Seven quantum particles joined as a network of 10 bonds: bounds from springs

Seven distinguishable particles of mass 1 move in the three-dimensional continuum at zero total momentum. They are bonded along 12, 16, 17, 27, 34, 37, 45, 46, 57, 67, and H = Σpᵢ²/2mᵢ + Σ_bonds v(r), with ħ = 1. Bound the ground-state energy E for v = ln r and v = r.

Bounds are rounded outwards (lower ones down, upper ones up), and the constants in their formulas in the safe direction. Percentages come from the printed numbers.

If the kinetic energy is at least Σap², with each p conjugate to its bond, then E is at least the sum of the lowest levels e(a) of ap² + v. The naive split divides each particle's 1/2m equally among its bonds. Any springs kr²/2 on the bonds give a split that wastes nothing: if their ground state has ⟨r²⟩ = (3/2)D on a bond, then a = kD²/2 and p = Σₗ⟨rₗ·r⟩pₗ/⟨r²⟩ (optimized Hall–Post). In the tables D, a and e are rounded down in turn, and sums count each bond of a row. For k = 1 the normal modes' z = ω² solve (z − 2)(z⁵ − 18z⁴ + 122z³ − 386z² + 562z − 294) = 0, and are 1.19, 2, 2.43, 3.60, 4.49, 6.29, so Σω = ΣD ≈ 10.59.
bonds | naive a | D | a
12 | 1/6 + 1/4 = 5/12 | 1.099837 | 0.604820
16 | 1/6 + 1/6 = 1/3 | 1.044046 | 0.545016
17 | 1/6 + 1/10 = 4/15 | 0.945317 | 0.446812
27 | 1/4 + 1/10 = 7/20 | 1.056060 | 0.557631
34, 45 | 1/4 + 1/6 = 5/12 | 1.125589 | 0.633475
37, 57 | 1/4 + 1/10 = 7/20 | 1.082444 | 0.585842
46 | 1/6 + 1/6 = 1/3 | 1.074893 | 0.577697
67 | 1/6 + 1/10 = 4/15 | 0.952061 | 0.453210

For v = ln r, scaling gives e(a) ≥ 1.04433 + (ln a)/2. The best springs obey k ∝ 1/D, solved by iteration (0.06 s) and rounded.
bond | naive e | e at k = 1 | tuned k | D | a | e
12 | 0.6065 | 0.79291 | 0.82 | 1.19064 | 0.58122 | 0.77301
16 | 0.4950 | 0.74085 | 0.9 | 1.09181 | 0.53642 | 0.73291
17 | 0.3834 | 0.64152 | 1 | 0.97891 | 0.47913 | 0.67643
27 | 0.5194 | 0.75230 | 0.86 | 1.13489 | 0.55382 | 0.74887
34 (×2) | 0.6065 | 0.81606 | 0.77 | 1.26685 | 0.61788 | 0.80359
37 (×2) | 0.5194 | 0.77697 | 0.82 | 1.19350 | 0.58402 | 0.77541
46 | 0.4950 | 0.76997 | 0.84 | 1.16903 | 0.57398 | 0.76674
67 | 0.3834 | 0.64863 | 0.99 | 0.98821 | 0.48339 | 0.68086
Summing over bonds gives E ≥ 5.1345 (naive), 7.53224 (k = 1) and 7.53682 (tuned k). Parabolas α + 0.464 kr²/2 that touch v lie above it, so envelope theory gives Σα + (3/2)Σω ≤ −0.3813 + 14.6738 × √0.464, and E ≤ 9.6142. A Gaussian with variances sD has ⟨H⟩ ≤ 3.6685/s + 5 ln s + 4.3176, so E ≤ 7.7694 at s = 0.734. Write it as exp(−ρ²/4s). Any function of this hyperradius ρ sees at most −0.81523∇² + 10 ln ρ − 9.8513 in 18 dimensions, the operator that reproduces those terms, so E ≤ 7.7234.
Thus 7.53682 ≤ E ≤ 7.7234. Relative to ⟨T⟩ = 5, the three splits fall short by 52%, 3.8% and 3.7%, and the envelope misses by 38%. Tuning the springs closes 2% of the gap left at k = 1.

For v = r, scaling gives e(a) ≥ 2.3381 a^(1/3). The best springs obey k ∝ 1/√D, solved by iteration (0.06 s) and rounded.
bond | naive e | e at k = 1 | tuned k | D | a | e
12 | 1.746 | 1.97729 | 0.92 | 1.137288 | 0.594975 | 1.96650
16 | 1.621 | 1.90985 | 0.95 | 1.065754 | 0.539520 | 1.90340
17 | 1.504 | 1.78746 | 1 | 0.959892 | 0.460696 | 1.80579
27 | 1.647 | 1.92447 | 0.94 | 1.087971 | 0.556330 | 1.92297
34 (×2) | 1.746 | 2.00804 | 0.9 | 1.181124 | 0.627774 | 2.00200
37 (×2) | 1.647 | 1.95639 | 0.92 | 1.127190 | 0.584456 | 1.95485
46 | 1.621 | 1.94728 | 0.93 | 1.112774 | 0.575793 | 1.94514
67 | 1.504 | 1.79595 | 1 | 0.966854 | 0.467403 | 1.81451
Summing over bonds gives E ≥ 16.429 (naive), 19.27116 (k = 1) and 19.27201 (tuned k). Parabolas α + 0.784 kr²/2 that touch v lie above it, so envelope theory gives Σα + (3/2)Σω ≤ 6.808 + 15.365 × √0.784, and E ≤ 20.413. A Gaussian with variances sD has ⟨H⟩ ≤ 3.8412/s + 16.687 √s, so E ≤ 19.328 at s = 0.596. Functions of its hyperradius see at most −0.85360∇² + 3.9882 ρ in 18 dimensions, so E ≤ 19.316.
Thus 19.27201 ≤ E ≤ 19.316. Relative to the best upper bound, the three splits fall short by 15%, 0.23% and 0.23%, and the envelope misses by 5.7%. Tuning the springs closes 2% of the gap left at k = 1.